Is the CCSD density matrix that of any state? Phosphorus pentafluoride (PF₅) with P–F1 at 3.1 Å, (8e, 8o)

The model geometry is D3h, with these bond lengths in Å: P–F1, P–F4, P–F5 1.56; P–F2, P–F3 1.59. From there P–F1 is set to 3.1 Å, the pieces moving rigidly. H is the Coulomb Hamiltonian of 8 electrons in the 8 natural orbitals of a ¹A₁ CASSCF/6-31G solution, with 26 inner orbitals (12 a₁, 2 a₂, 6 b₁, 6 b₂) kept full. This finite model is defined by its integrals in double precision, and its lower bounds say nothing about the continuum.

Orbitals (C2v labels; main atomic weights):
1 (b₂): σ(P–F2, P–F3); F2/F3 2p 77%, P 3p 18%
2 (b₁): σ(P–F4, P–F5); F4/F5 2p 81%, P 3p 15%
3 (a₁): mixed; F4/F5 2p 71%, F2/F3 2p 13%
4 (a₁): σ(P–F1); F1 2p 54%, P 3p 19%
5 (a₁): σ*(P–F1); F1 2p 46%, P 3p 21%, P 3s 16%
6 (a₁): σ*(P–F); P 3p 28%, P 3s 22%, F4/F5 2p 20%, non-valence 18%
7 (b₁): σ*(P–F4, P–F5); P 3p 46%, F4/F5 2p 14%, non-valence 32%
8 (b₂): σ*(P–F2, P–F3); P 3p 53%, F2/F3 2p 17%, non-valence 20%

The determinant Φ with occupations |22220000⟩ lies at −837.4297 hartree. E is H's lowest singlet eigenvalue, in millihartree (mEh) from there, and −E will be called the correlation energy. Which positivity conditions do the CCSD moments break, and does that take the CCSD energy below E?

Energy bounds are rounded outwards (lower ones down, upper ones up), and the Hartree–Fock, MP2, CCSD and CCSD(T) energies towards E. The bounds' gaps, and the percentages that follow, come from the printed numbers.

⟨H⟩ is linear in the one- and two-electron density matrices (the moments), so its minimum under conditions that every state obeys is a lower bound, here certified in interval arithmetic. The minimizing moments are called the optimum. With annihilators a, occupations n = a†a and their total N, ⟨B†B⟩ ≥ 0 for any linear combination B of monomials aa (D), a†a† (Q) or a†a (G). For aaa (T1) or a†aa (T2), the three-electron terms cancel in ⟨B†B + BB†⟩ ≥ 0. The moments are spin-invariant, and obey the sum rules ⟨X(N − 8)⟩ = ⟨XS_z⟩ = 0 for X = 1 or a†a.

Full CI (492 ¹A₁ functions) gives a state Ψ with the leading weights |22220000⟩ 0.612, |22202000⟩ 0.361, |21120110⟩ 0.0055, |21102110⟩ 0.0032, |12211001⟩ 0.0025, |22020200⟩ 0.0020. Ψ proves E ≤ −244.281 and is numerically exact, so a lower bound's gap to that is its own slack. MP2, CCSD (iterated from the CISD amplitudes) and CCSD(T) are floating-point values for the same H, on the restricted Hartree–Fock solution that Φ relaxes to. Its HOMO–LUMO gap is 0.26 hartree. In mEh from Φ, it lies at −9.421, MP2 at −155.713, CCSD at −242.399 and CCSD(T) at −245.009.

The CCSD moments are symmetrized matrix elements between its left (Λ) and right states. They obey the sum rules and give its energy, but since the two states differ, squares need not be positive. Like the optima, they are uncertified. In this selection, n with no arrow counts both spins, and S is an orbital's spin.
rounded mean of | Ψ | CCSD | DQG+T1+T2 | DQG
n₁ | 1.991 | 1.991 | 1.991 | 1.985
n₂ | 1.980 | 1.980 | 1.979 | 1.979
n₃ | 1.979 | 1.980 | 1.979 | 1.978
n₄ | 1.257 | 1.265 | 1.257 | 1.259
n₅ | 0.743 | 0.736 | 0.744 | 0.742
n₆ | 0.023 | 0.022 | 0.023 | 0.024
n₇ | 0.017 | 0.016 | 0.017 | 0.019
n₈ | 0.010 | 0.009 | 0.010 | 0.015
a†₅↑a†₅↓a₄↓a₄↑ | −0.480 | −0.480 | −0.480 | −0.481
a†₆↑a†₆↓a₃↓a₃↑ | −0.056 | −0.056 | −0.056 | −0.068
a†₆↑a†₆↓a₂↓a₂↑ | −0.055 | −0.055 | −0.055 | −0.056
S₂·S₃ | −0.007 | −0.007 | −0.007 | −0.004
S₆·S₇ | −0.007 | −0.007 | −0.007 | −0.004

An eigenvalue is the least value of a condition's mean square over B with coefficients of norm 1. For the CCSD moments:
condition | eigenvalue | its operator B
D | −0.00050 | 0.54 a₆↓a₅↑ − 0.54 a₆↑a₅↓ + 0.39 a₆↓a₆↑ + 0.30 a₇↓a₇↑ + 0.30 a₅↓a₅↑ + …
Q | −0.00030 | 0.50 a†₃↑a†₄↓ − 0.50 a†₃↓a†₄↑ + 0.41 a†₁↑a†₁↓ − 0.35 a†₂↑a†₂↓ − 0.28 a†₄↑a†₄↓ + …
G | −0.00052 | 0.50 a†₁↑a₈↓ − 0.45 a†₃↑a₆↓ + 0.44 a†₄↑a₆↓ + 0.35 a†₂↑a₇↓ + 0.32 a†₄↑a₅↓ + …
T1 | −0.00018 | 0.59 a₈↑a₄↓a₄↑ + 0.43 a₅↑a₄↑a₁↓ + 0.43 a₈↑a₅↓a₅↑ − 0.28 a₈↑a₁↓a₁↑ − 0.26 a₅↓a₄↑a₁↑ + …
T2 | −0.0044 | 0.58 a†₄↓a₅↓a₅↑ − 0.44 n₅↑a₄↑ − 0.44 n₅↓a₄↑ + 0.33 n₄↓a₄↑ − 0.18 n₆↓a₄↑ + …

CCSD violates D, for example on orbitals 5 [σ*(P–F1)] and 6 [σ*(P–F)]. For B = a₆↑a₅↑, B†B = n₅↑n₆↑ has the mean 0.00420 in Ψ, but −0.00007 in CCSD.

CCSD violates Q, for example on orbitals 3 [mixed] and 4 [σ(P–F1)]. For B = a†₃↑a†₄↑, B†B = (1−n₃↑)(1−n₄↑) = 1 − n₃↑ − n₄↑ + n₃↑n₄↑ has the mean 0.00366 in Ψ, but −0.00006 in CCSD.

CCSD violates G, for example on orbitals 4 [σ(P–F1)], 5 [σ*(P–F1)] and 6 [σ*(P–F)]. Take B₁ = a†₅↓a₄↓, B₂ = a†₄↑a₅↑ and B₃ = a†₄↑a₆↑.
rounded mean of | Ψ | CCSD
B₁†B₁ = n₄↓(1−n₅↓) = n₄↓ − n₄↓n₅↓ | 0.62683 | 0.63089
B₂†B₂ = (1−n₄↑)n₅↑ = n₅↑ − n₄↑n₅↑ | 0.36984 | 0.36615
B₃†B₃ = (1−n₄↑)n₆↑ = n₆↑ − n₄↑n₆↑ | 0.00440 | 0.00007
B₁†B₂ = a†₄↓a₅↓a†₄↑a₅↑ = a†₄↑a†₄↓a₅↓a₅↑ | −0.48028 | −0.47983
B₁†B₃ = a†₄↓a₅↓a†₄↑a₆↑ = −a†₄↑a†₄↓a₆↑a₅↓ | −0.00349 | −0.00483
B₂†B₃ = (1 − n₄↑)a†₅↑a₆↑ | 0.00174 | 0.00317
For B = 4B₁ + 5B₂ + 13B₃, the last column gives ⟨B†B⟩ = 16×0.63089 + 25×0.36615 + 169×0.00007 − 40×0.47983 − 104×0.00483 + 130×0.00317 = −0.02360, against 0.67092 in Ψ.

CCSD violates T2, for example on orbitals 2 [σ(P–F4, P–F5)], 4 [σ(P–F1)] and 5 [σ*(P–F1)]. Take B₁ = a†₄↓a₅↓a₅↑, B₂ = n₂↑a₄↑, B₃ = n₅↑a₄↑ and B₄ = n₅↓a₄↑, with {B₁†, B₂} = 0 (braces are anticommutators).
rounded mean of | Ψ | CCSD
{B₁†, B₁} = (1−n₄↓)n₅↑n₅↓ + n₄↓(1−n₅↑)(1−n₅↓) = n₄↓ − n₄↓n₅↑ − n₄↓n₅↓ + n₅↑n₅↓ | 0.9949 | 0.9954
{B₂†, B₂} = n₂↑n₄↑ + n₂↑(1−n₄↑) | 0.9898 | 0.9900
{B₃†, B₃} = n₄↑n₅↑ + (1−n₄↑)n₅↑ | 0.3717 | 0.3678
{B₄†, B₄} = n₄↑n₅↓ + (1−n₄↑)n₅↓ | 0.3717 | 0.3678
{B₁†, B₃} = a†₅↑a₅↑a₄↑a†₅↑a†₅↓a₄↓ = −a†₅↑a†₅↓a₄↓a₄↑ | 0.4803 | 0.4798
{B₁†, B₄} = a†₅↓a₅↓a₄↑a†₅↑a†₅↓a₄↓ = −a†₅↑a†₅↓a₄↓a₄↑ | 0.4803 | 0.4798
{B₂†, B₃} = n₂↑n₄↑n₅↑ + n₂↑(1−n₄↑)n₅↑ = n₂↑n₅↑ | 0.3678 | 0.3677
{B₂†, B₄} = n₂↑n₄↑n₅↓ + n₂↑(1−n₄↑)n₅↓ = n₂↑n₅↓ | 0.3679 | 0.3677
{B₃†, B₄} = n₄↑n₅↑n₅↓ + (1−n₄↑)n₅↑n₅↓ = n₅↑n₅↓ | 0.3695 | 0.3656
For B = 4B₁ + 3B₂ − 4B₃ − 4B₄, the last column gives ⟨B†B + BB†⟩ = 16×0.9954 + 9×0.9900 + 16×0.3678 + 16×0.3678 − 32×0.4798 − 32×0.4798 − 24×0.3677 − 24×0.3677 + 32×0.3656 = −0.0516, against 0.1490 in Ψ.

The lower bounds L are:
conditions | L | gap over −E | seconds
DQ | −321.912 | 32% | 0.06
DQG | −254.018 | 4.0% | 0.09
DQG+T1 | −246.501 | 0.91% | 0.2
DQG+T1+T2 | −244.383 | 0.042% | 1.3
Each comes with an identity ⟨H⟩ − L = a sum of squares, which holds for any moments that obey the sum rules. Split by condition, the certificates found give, in mEh:
certificate | moments | D | Q | G | T1 | T2 | rounding | ⟨H⟩ − L
DQ | Ψ | 38.688 | 38.943 | – | – | – | 0.000 | 77.631
DQ | CCSD | 39.291 | 40.222 | – | – | – | 0.000 | 79.513
DQG | Ψ | 1.704 | 1.182 | 6.851 | – | – | 0.000 | 9.737
DQG | CCSD | 1.871 | 1.633 | 8.114 | – | – | 0.001 | 11.619
DQG+T1 | Ψ | 0.070 | 0.146 | 0.568 | 1.436 | – | 0.000 | 2.220
DQG+T1 | CCSD | 0.230 | 0.463 | 1.358 | 2.049 | – | 0.002 | 4.102
DQG+T1+T2 | Ψ | 0.002 | 0.009 | 0.001 | 0.007 | 0.083 | 0.000 | 0.102
DQG+T1+T2 | CCSD | 0.024 | 0.151 | 0.011 | 0.028 | 1.769 | 0.001 | 1.984

CCSD is at least 1.882 mEh above E (about 0.77% of −E), although no state has its moments. Only DQG+T1+T2 shows that CCSD(T) is below E, and puts it at least 0.626 mEh below (about 0.26% of −E). MP2 is at least 88.568 mEh above E (about 36% of −E).